A two-dimensional donor in a disc with a harmonic potential and a Neumann wall: Temple and Lehmann bounds

In effective atomic units, H = −½∇² − 1/r + 0.125r² acts in the 2D continuum region r < 3, with ∂ψ/∂r = 0 at r = 3. States go as e^(imφ). Enclose E, the lowest level with m = 0. Levels are counted within that sector.

Bounds, including intermediate ones, are rounded outwards (lower ones down, upper ones up). Gaps and percentages come from the printed numbers.

If E < ρ ≤ E₂, the second level, then (H − E)(H − ρ) ≥ 0. That gives Temple's E ≥ ⟨H⟩ − variance/(ρ − ⟨H⟩) whenever ⟨H⟩ < ρ. A polynomial with one node whose local energy Hψ/ψ is proved to exceed 0.3 shows that E₂ does too. Take ρ = 0.3.

Put r = 3x and write the radial function as f(x). On 0 < x < 1,
  Hf = [−4x f″ − 4f′ − (24 − 81x³)f]/(72x).
The measure is x dx, and f needs f′(1) = 0. In two dimensions ⟨H²⟩ diverges without the cusp f′(0) = −6f(0), so that is imposed too. The first four basis functions are
  f₁ = 1 − 6x + 3x²,  Hf₁ = 4/3 − x + (9/8)x² − (27/4)x³ + (27/8)x⁴
  f₂ = 3x² − 2x³,  Hf₂ = −2/3 + (2/3)x² + (27/8)x⁴ − (9/4)x⁵
  f₃ = 4x³ − 3x⁴,  Hf₃ = −2x + (4/3)x² + x³ + (9/2)x⁵ − (27/8)x⁶
  f₄ = 5x⁴ − 4x⁵,  Hf₄ = −(40/9)x² + (35/9)x³ + (4/3)x⁴ + (45/8)x⁶ − (9/2)x⁷
i, j | ⟨fᵢ, fⱼ⟩ | ⟨fᵢ, Hfⱼ⟩ | ⟨Hfᵢ, Hfⱼ⟩
1, 1 | 13/10 | 3379/6720 | 4463/8960
1, 2 | −17/28 | −557/2240 | −33391/118272
2, 2 | 2/7 | 841/6720 | 215641/1330560
1, 3 | −151/280 | −1711/6720 | −53525/177408
2, 3 | 43/168 | 2441/18480 | 6083419/34594560
3, 3 | 7/30 | 5233/36960 | 3514633/17297280
1, 4 | −27/56 | −55823/221760 | −11042351/34594560
2, 4 | 83/360 | 403/3024 | 19586081/103783680
3, 4 | 211/990 | 628717/4324320 | 11846699/51891840
4, 4 | 13/66 | 394931/2594592 | 13879181/51891840

Alone, f₁ has ⟨H⟩ = 3379/8736 ≈ 0.39, which isn't below 0.3, so it gives no lower bound.
The 2×2 secular equation 63360ε² − 99648ε + 24749 = 0 has roots 0.30913 and 1.2637 (rounded up), so E ≤ 0.30913.
The 3×3 secular equation ε³ − 0.435307ε² − 3.22033ε + 1.00783 ≈ 0 has roots −1.7434, 0.30922 and 1.8696 (rounded up), so E ≤ −1.7434. Lehmann's vector, which maximizes the Temple bound, is near
  f = 6f₁ + 16f₂ − 5f₃ = 6 − 36x + 66x² − 52x³ + 15x⁴,
  Hf = −8/3 + 4x + (43/4)x² − (91/2)x³ + (297/4)x⁴ − (117/2)x⁵ + (135/8)x⁶,
with ⟨H⟩ = 2929/22528 ≈ 0.130 and variance 0.4115. Subtracting 0.4115/0.17 ≈ 2.421 gives E ≥ −2.30.
The 4×4 secular equation ε⁴ − 5.08017ε³ − 3.09743ε² + 18.0039ε − 5.10994 ≈ 0 has roots −1.9476, 0.30787, 1.6964 and 5.0237 (rounded up), so E ≤ −1.9476. Lehmann's vector is near
  f = 28f₁ + 112f₂ − 82f₃ + 25f₄ = 28 − 168x + 420x² − 552x³ + 371x⁴ − 100x⁵,
  Hf = −112/3 + 136x − (2057/18)x² − (1564/9)x³ + (3035/6)x⁴ − 621x⁵ + (3339/8)x⁶ − (225/2)x⁷,
with ⟨H⟩ ≈ −1.662 and variance 0.6356. Subtracting 0.6356/1.962 ≈ 0.324 gives E ≥ −1.986.

More polynomials close the gap, which is given relative to Δ = E₂ − E ≈ 2.26:
functions | Ritz upper | Temple with Ritz's vector | Lehmann lower | gap/Δ | seconds
1 | 0.39 | no bound | no bound | – | <0.001
2 | 0.31 | no bound | no bound | – | 0.002
3 | −1.74 | −2.42 | −2.24 | 0.22 | 0.004
4 | −1.947 | −1.987 | −1.984 | 0.016 | 0.005
6 | −1.95537 | −1.95553 | −1.95552 | 6.6e-5 | 0.008
8 | −1.95538737 | −1.95538772 | −1.95538767 | 1.3e-7 | 0.01
11 | −1.9553873886471 | −1.9553873886595 | −1.9553873886560 | 3.9e-12 | 0.03

At ρ = 0.3, raising the lower bound from −1.984 to −1.9553873886560 closes 77% of the 4-function gap.

The sector's lowest level of H + g/r is concave in g, with slope ⟨1/r⟩. Local-energy bounds put it above −1.567 at g = 0.1, above −2.383 at g = −0.1 and below −1.955 at g = 0. The two chords give 3.88 ≤ ⟨1/r⟩ ≤ 4.28.